The magnetization curve of the spin-(1, 5/2) Heisenberg asymmetric sawtooth chain

Each cell n ∈ ℤ has spins aₙ and bₙ of lengths 1 and 5/2 (ħ = 1), and

H = H₀ − h Sᶻ_total, with H₀ = Σₙ [aₙ·bₙ + 0.25 bₙ·aₙ₊₁ − 2 aₙ·aₙ₊₁].

Bound M, the ground state's Sᶻ per cell, for h ≥ 0.

Bounds on energies, M and h are rounded outwards (lower ones down, upper ones up). Widths come from the printed bounds.

Let e(h) be the ground-state energy per cell. At h = 2.4, the translates of

K = a₁·b₁ + 0.25 b₁·a₂ − 2 a₁·a₂ − 2 aᶻ₁ − 0.4 aᶻ₂ − 2.4 bᶻ₁

add up to H. The lowest sectors of K begin at −9.452 for total Sᶻ = ½ (9 states), −9.45701 for 3/2 (8), −9.193 for 5/2 (6) and −8.533 for 7/2 (3). So e(2.4) ≥ −9.458.

Below, L ≤ e comes in the same way from clusters of up to six spins, with optimized weights. These are separate certificates, which are not printed, and L(2.4) = −9.306 improves on the bound from K. A matrix-product state with ⟨H₀⟩ ≤ ε and magnetization m (both rounded safely) gives e ≤ U = ε − hm, rounded up. Reversing all spins shows that M ≥ 0 for h > 0. A ground state at h is a trial state at h′, so (h′ − h)M ≤ U(h) − L(h′), and the best h′ on each side gives the last column. A cluster certificate proves M = 3.5 for h > 4.376.

h | ε | m | U | L | proved M
0 | −5.6336 | 1.5 | −5.6336 | −5.698 | within ±1.54
0.4 | −5.6336 | 1.5 | −6.2336 | −6.297 | 1.33 to 1.54
0.8 | −5.6336 | 1.5 | −6.8336 | −6.897 | 1.41 to 1.55
1.2 | −5.6336 | 1.5 | −7.4336 | −7.497 | 1.44 to 1.57
1.6 | −5.6336 | 1.5 | −8.0336 | −8.097 | 1.45 to 1.60
2 | −5.6336 | 1.5 | −8.6336 | −8.698 | 1.46 to 1.69
2.4 | −5.3541 | 1.6192 | −9.2401 | −9.306 | 1.47 to 1.99
2.8 | −4.4245 | 1.9771 | −9.9603 | −10.033 | 1.63 to 2.33
3.2 | −3.3802 | 2.3252 | −10.8208 | −10.891 | 1.96 to 2.65
3.6 | −2.1737 | 2.6799 | −11.8213 | −11.88 | 2.32 to 2.96
4 | −0.7489 | 3.0546 | −12.9673 | −13.004 | 2.71 to 3.27
4.4 | 1.125 | 3.5 | −14.275 | −14.275 | 3.5

The trial energy −5.6336 − 1.5h exceeds L(0) by at most 0.0644 and L(2.4) by at most 0.0724, so 1.5 − 0.0644/h ≤ M ≤ 1.5 + 0.0724/(2.4 − h) in between. For 0.5 ≤ h ≤ 1.5, this keeps M within 1.37 to 1.59, where 3/2 is 3/7 of saturation. The trial state at h = 0 has, averaged over n, ⟨aᶻₙ⟩ = −0.864, ⟨bᶻₙ⟩ = 2.364, ⟨aₙ·bₙ⟩ = −3.127, ⟨bₙ·aₙ₊₁⟩ = −2.622 and ⟨aₙ·aₙ₊₁⟩ = 0.926.

At h = 1.2, the rows 0 and 2.4 give (−5.698 + 7.4336)/1.2 ≤ M ≤ (−7.4336 + 9.306)/1.2. That interval depends on the cluster (a run of sites in the order a₁, b₁, a₂, …) as follows. The row a₁b₁a₂ beats the −9.458 of K on the same cluster, because K has simple weights in place of the optimal ones.

best of up to three clusters of each length, by the sum of both L | L(0) | L(2.4) | M(1.2) | width, as a part of saturation | time
a₁b₁a₂ | −6.37501 | −9.457 | 0.88 to 1.69 | 23% | 0.06 s
a₁…b₂ | −5.821 | −9.421 | 1.34 to 1.66 | 9.1% | 0.1 s
b₁…b₃ | −5.703 | −9.405 | 1.44 to 1.65 | 6.0% | 0.8 s
first table (up to 6 spins) | −5.698 | −9.306 | 1.44 to 1.57 | 3.7% | 2 s

The rounded table can't prove an exactly flat plateau, but it limits how wide one can be. A state of magnetization M has ⟨H₀⟩ ≥ L + hM for every row of the first table. To be a ground state it must lie at or below every trial energy, which is possible only between the fields listed here for chosen values of M.

M | ⟨H₀⟩ ≥ | lowest h | highest h
1/2 | −5.698 | 0 | (−5.6336 + 5.698)/(1.5 − 0.5) ≤ 0.07
3/2 | −5.697 | 0 | (−4.4245 + 5.697)/(1.9771 − 1.5) ≤ 2.67
5/2 | −2.88 | (−2.88 + 4.4245)/(2.5 − 1.9771) ≥ 2.95 | (−0.7489 + 2.88)/(3.0546 − 2.5) ≤ 3.85